Ising model on the sodalite net, with J₁, J₃, J₄, J₅ and h

The infinite sodalite net has sites (2,1,0), (1,2,0), (2,0,1), (0,2,1), (1,0,2), (0,1,2), repeated with periods (2,2,2), (2,−2,2) and (−2,2,2), with metric R² = x² + y² + z². Each site has a spin σ = ±1, and H = Σ J σᵢσⱼ − Σ h σᵢ, counting each pair once, with couplings labelled by symmetry class.

class | R² | example | pairs per site
1 | 2 | (2,1,0) to (1,2,0) | 2
3 | 6 | (1,2,0) to (2,0,1) | 4
4 | 8 | (2,1,0) to (0,1,2) | 2
5 | 10 | (−2,1,0) to (1,2,0) | 4

Bound the ground-state energy per site, E₀, for (J₁, J₃, J₄, J₅, h) = (−6, 2, −1, 1, 1), (3, 2, 1, 1, 1) and (1, 1, 1, 1, 17).

With spatial averages M = ⟨σ⟩ and C = ⟨σᵢσⱼ⟩, the energy per site is E = 2J₁C₁ + 4J₃C₃ + 2J₄C₄ + 4J₅C₅ − hM. An inequality that holds in every state of a small cluster can be averaged over all the cluster's symmetry images. That makes it a linear constraint on these moments in any configuration, periodic or not. Below, a, b, c, … are the values on a cluster's sites, in order, and brackets give the classes of their pairs. Each step adds a constraint that the last optimum violates, and minimizes E again. The steps were picked from a wider search, with the final certificate known.

For (−6, 2, −1, 1, 1), E = −M − 12C₁ + 8C₃ − 2C₄ + 4C₅. Term by term, E ≥ −27 at the moments (M, C₁, C₃, C₄, C₅) = (1, 1, −1, 1, −1).
On the pair a (−2,1,0), b (1,2,0) [in class 5], L₁ = ⟨(1−a)(1−b)⟩ = 1 − 2M + C₅ ≥ 0. It was −2 at the last optimum; now linear programming gives E ≥ −26 at (0, 1, −1, 1, −1).
On the triangle a (2,1,0), b (1,2,0), c (2,0,1) [ab, ac in class 1; bc in 3], ⟨(b+c−a)²⟩ = 3 − 4C₁ + 2C₃ ≥ 1, as the sum is odd, so L₂ = 1 − 2C₁ + C₃ ≥ 0. It was −2; now E ≥ −14 at (0, 0, −1, 1, −1).
On (1,2,0), (2,0,1), (0,1,2) [all pairs in class 3], (a+b+c)² ≥ 1 gives L₃ = 1 + 3C₃ ≥ 0. It was −2; now E ≥ −38/3 at (0, 1/3, −1/3, 1, −1).
On (1,−2,0), (2,1,0), (1,0,2) [bc in 3; ac in 4; ab in 5], (a+b−c)² ≥ 1 gives L₄ = 1 − C₃ − C₄ + C₅ ≥ 0. It was −2/3; now E ≥ −34/3 at (0, 1/3, −1/3, 1/3, −1).
On a (2,−1,0), b (2,1,0), c (1,2,0), d (3,2,0) [bc, bd in 1; ab, cd in a further class 2, with R² = 4; ac, ad in 5], ⟨(a−b+c+d−1)²⟩ = 5 − 4M − 4C₁ + 4C₅ ≥ 1, so L₅ = 1 − M − C₁ + C₅ ≥ 0. It was −1/3; now E ≥ −11 at (−1/3, 1/3, −1/3, 1/3, −1).
On a (2,1,0), b (1,2,0), c (2,0,1), d (0,2,1), e (1,0,2) [ab, ac, bd, ce in 1; ad, ae, bc, de in 3; be, cd in 4], ⟨(a−b−c+d+e)²⟩ = 5 − 8C₁ + 8C₃ − 4C₄ ≥ 1, so L₆ = 1 − 2C₁ + 2C₃ − C₄ ≥ 0. It was −2/3; now E ≥ −29/3 at (−1/3, 1/3, −1/3, −1/3, −1).
On a (2,−1,0), b (2,1,0), c (1,2,0), d (3,2,0), e (2,0,1) [ae, bc, bd, be in 1; ab, cd in 2; ce, de in 3; ac, ad in 5], ⟨(a−b+c+d+e)²⟩ = 5 − 4C₁ + 4C₃ + 4C₅ ≥ 1, so L₇ = 1 − C₁ + C₃ + C₅ ≥ 0. It was −2/3; now E ≥ −41/5 at (−1/5, 3/5, 1/5, 1/5, −3/5).
On (1,−2,0), (2,1,0), (2,0,1) [bc in 1; ac in 3; ab in 5], (a+b−c)² ≥ 1 gives L₈ = 1 − C₁ − C₃ + C₅ ≥ 0. It was −2/5; now E ≥ −8 at (0, 1/2, 0, 0, −1/2).
The certificate is E + 8 = 2L₂ + L₅ + 2L₆ + (5/2)L₇ + (1/2)L₈, in which no term is negative. From above, a search of periodic cells suggests σ = −1 only where x − y − z ≡ 1, 3 mod 8 (24-site cell). Per cell 12 of 48, 48 of 96, 24 of 48 and 72 of 96 pairs are antiparallel, which matches the optimum, so E₀ = −8.
Relative to the ordering energy (a uniformly random configuration’s energy minus this one’s), 8, the gap went 238%, 225%, 75%, 58%, 42%, 38%, 21%, 2.5%, 0, and dropping one constraint reopens it to 25% (L₂), 3.1% (L₅), 29% (L₆), 21% (L₇) or 2.5% (L₈). For general couplings the multipliers are 2J₄ − J₁ − 2J₅ on L₂, h on L₅, −2J₄ on L₆, (J₁ + 4J₃ + 2J₄ + 6J₅ − h)/2 on L₇ and (2J₅ − J₁ − 4J₃ − 2J₄ − h)/2 on L₈. Varying J₅ alone, the proof holds for 1/2 ≤ J₅ ≤ 2.

For (3, 2, 1, 1, 1), E = −M + 6C₁ + 8C₃ + 2C₄ + 4C₅. With L₁ to L₈, E ≥ −44/3 at (0, −1, −1/3, −1, −1).
On the sites of L₈, (a+b+c)² ≥ 1 gives L₉ = 1 + C₁ + C₃ + C₅ ≥ 0. It was −4/3; now E ≥ −10 at (2/3, −1, −1/3, −1, 1/3).
On (2,1,0), (0,1,2) [in class 4], L₁₀ = ⟨(1−a)(1−b)⟩ = 1 − 2M + C₄ ≥ 0. It was −4/3; now E ≥ −28/3 at (0, −1, −1/3, −1, 1/3).
On (2,1,0), (2,0,1), (0,2,1) [ab in 1; ac in 3; bc in 4], (a+b+c)² ≥ 1 gives L₁₁ = 1 + C₁ + C₃ + C₄ ≥ 0. It was −4/3; now E ≥ −22/3 at (2/3, −1, −1/3, 1/3, 1/3).
On (1,2,0), (2,0,1) [in class 3], L₁₂ = ⟨(1−a)(1−b)⟩ = 1 − 2M + C₃ ≥ 0. It was −2/3; now E ≥ −7 at (1/3, −1, −1/3, 1/3, 1/3).
On the sites of L₆, ⟨(a+b+c+d+e)²⟩ = 5 + 8C₁ + 8C₃ + 4C₄ ≥ 1, so L₁₃ = 1 + 2C₁ + 2C₃ + C₄ ≥ 0. It was −4/3; now E ≥ −37/6 at (1/6, 0, −1/3, −1/3, −2/3).
On the sites of L₄, (a+b+c)² ≥ 1 gives L₁₄ = 1 + C₃ + C₄ + C₅ ≥ 0. It was −1/3; now E ≥ −6 at (2/9, −1/9, −1/3, −1/9, −5/9).
On a (1,0,−2), b (1,−2,0), c (2,1,0), d (2,0,1) [cd in 1; ac, bd in 3; ab in 4; ad, bc in 5], ⟨(a+b+c+d−1)²⟩ = 5 − 8M + 2C₁ + 4C₃ + 2C₄ + 4C₅ ≥ 1, so L₁₅ = 2 − 4M + C₁ + 2C₃ + C₄ + 2C₅ ≥ 0. It was −8/9; now E ≥ −52/9 at (0, −1/9, −1/3, −1/9, −5/9).
The certificate is E + 52/9 = (4/9)L₃ + (37/12)L₉ + (4/3)L₁₃ + (5/12)L₁₄ + (1/4)L₁₅. Take σ = −1 only at (1,2,−4), (3,2,−4), (2,0,−3), (1,0,−2), (3,0,−2), (2,0,−1), (1,2,0), (3,2,0), (0,2,1), (0,1,2), (0,3,2), (2,0,3), (2,1,4), (2,3,4), (2,0,5), (0,1,6), (0,3,6), (0,2,7), with periods (4,0,0), (0,4,0), (0,0,12) (36-site cell). Per cell 40 of 72, 96 of 144, 40 of 72 and 112 of 144 pairs are antiparallel, which matches the optimum, so E₀ = −52/9.
Relative to the ordering energy, 52/9, the gap went 154%, 73%, 62%, 27%, 21%, 6.7%, 3.8%, 0, and dropping one constraint reopens it to 3.8% (L₃), 36% (L₉), 21% (L₁₃), 2.4% (L₁₄) or 3.8% (L₁₅). For general couplings the multipliers are (12J₃ − 4J₁ − 4J₄ − 4J₅)/9 on L₃, (8J₁ − 16J₄ + 32J₅ − 3h)/12 on L₉, (2J₁ + 2J₄ − 4J₅)/3 on L₁₃, (16J₄ + 16J₅ − 8J₁ − 3h)/12 on L₁₄ and h/4 on L₁₅. Varying h alone, the proof holds for 0 ≤ h ≤ 8/3.

For (1, 1, 1, 1, 17), E = −17M + 2C₁ + 4C₃ + 2C₄ + 4C₅. With L₁ to L₁₅, E ≥ −10 at (2/3, −1, 1/3, 1/3, 1/3).
On (2,1,0), (1,2,0) [in class 1], L₁₆ = ⟨(1−a)(1−b)⟩ = 1 − 2M + C₁ ≥ 0. It was −4/3; now E ≥ −17/2 at (1/2, 0, 0, 0, 0).
On a (2,0,−1), b (0,2,−1), c (2,−1,0), d (2,1,0), e (−1,2,0), f (1,2,0), g (3,2,0), k (2,3,0), l (2,0,1), m (0,2,1), o (0,−1,2), p (−1,0,2), r (1,0,2), s (3,0,2), t (0,1,2), u (0,3,2), v (2,0,3), w (0,2,3), add these lines, whose means follow the arrows:
  −6(a + b + c + e + g + k + o + p + s + u + v + w) − 17(d + f + l + m + r + t) → −174M
  3(df + dl + fm + lr + mt + rt) + ad + bf + cl + dg + em + fk + ls + mu + or + pt + rv + tw → 30C₁
  3(dm + dr + fl + ft + lt + mr) + 2(af + bd + cr + ds + et + fu + gl + km + lo + mp + rw + tv) + ag + bk + cs + eu + ov + pw → 48C₃
  5(dt + fr + lm) + ab + co + ep + gs + ku + vw → 21C₄
  2(ar + bt + cf + de + dv + fw + gm + kl + lp + mo + ru + st) + ak + as + bg + bu + cg + cv + ek + ew + os + ow + pu + pv → 36C₅
  at + br + cm + dp + dw + el + fo + fv + gt + kr + lu + ms − (ae + ao + bc + bp + cp + eo + gu + gv + ks + kw + sw + uv) → 0, in a further class 7, with R² = 14
Over 2¹⁸ states the least sum is −75, so L₁₇ = 25 − 58M + 10C₁ + 16C₃ + 7C₄ + 12C₅ ≥ 0. It was −4; now E ≥ −85/11 at (5/11, 5/11, −1/11, −1/11, −1/11).
On a cluster of 14 sites, optimized weights (not listed), checked on all 2¹⁴ states, give L₁₈ = 103 − 222M + 19C₁ + 58C₃ + 34C₄ + 52C₅ ≥ 0. It was −26/11; now E ≥ −277/36 at (55/108, 7/18, 1/54, 1/54, 1/54).
On the sites of L₁₇, add:
  −8(a + b + c + e + g + k + o + p + s + u + v + w) − 14(d + f + l + m + r + t) → −180M
  ad + bf + cl + dg + em + fk + ls + mu + or + pt + rv + tw → 12C₁
  3(dm + dr + fl + ft + lt + mr) + 2(af + ag + bd + bk + cr + cs + ds + et + eu + fu + gl + km + lo + mp + ov + pw + rw + tv) → 54C₃
  2(ab + co + dt + ep + fr + gs + ku + lm + vw) → 18C₄
  2(ar + bt + cf + de + dv + fw + gm + kl + lp + mo + ru + st) + ak + as + bg + bu + cg + cv + ek + ew + os + ow + pu + pv → 36C₅
  at + br + cm + dp + dw + el + fo + fv + gt + kr + lu + ms − (ae + ao + bc + bp + cp + eo + gu + gv + ks + kw + sw + uv) → 0, in class 7
Over 2¹⁸ states the least sum is −84, so L₁₉ = 14 − 30M + 2C₁ + 9C₃ + 3C₄ + 6C₅ ≥ 0. It was −1/6; now E ≥ −967/126 at (181/378, 22/63, 1/189, −8/189, −8/189).
The certificate is E + 967/126 = (19/18)L₁ + (55/168)L₁₀ + (85/504)L₁₇ + (1/252)L₁₈ + (5/42)L₁₉. Take σ = −1 only at (1,0,−2), (3,0,−2), (1,4,−2), (1,−2,0), (3,−2,0), (1,6,0), (0,2,1), (0,1,2), (0,3,2), (0,2,3), (1,−2,4), (1,0,6), with periods (4,0,0), (2,6,6), (2,6,−6) (54-site cell). Per cell 40 of 108, 96 of 216, 40 of 108 and 96 of 216 pairs are antiparallel, and the moments are (5/9, 7/27, 1/9, 7/27, 1/9), so −967/126 ≤ E₀ ≤ −203/27. The gap, (55/168)·(4/27) + (85/504)·(8/27) + (1/252)·(152/27) + (5/42)·(8/27) = 59/378, comes from L₁₀ = 4/27, L₁₇ = 8/27, L₁₈ = 152/27 and L₁₉ = 8/27. The search did not close it.
Relative to the ordering energy, 203/27, the gap went 33%, 13%, 2.8%, 2.3%, 2.1%, and dropping one constraint widens it to 6.4% (L₁), 4.1% (L₁₀), 6.7% (L₁₇), 2.2% (L₁₈) or 2.3% (L₁₉). The simpler choice of σ = −1 only at (2,0,−1), (2,4,−1), (1,−2,0), (3,−2,0), (0,2,1), (0,1,2), (0,3,2), (0,2,3), (1,−2,4), (3,−2,4), (2,0,5), (2,4,5), with periods (4,0,0), (0,8,0), (0,0,8) (48-site cell) has moments (1/2, 1/6, 1/6, 0, 0), so the certificate's nonzero terms are L₁₇ = 1/3, L₁₈ = 29/6 and L₁₉ = 5/6, and it lies (85/504)·(1/3) + (1/252)·(29/6) + (5/42)·(5/6) = 11/63 above the lower bound.

The searches whose results were kept took 5 s.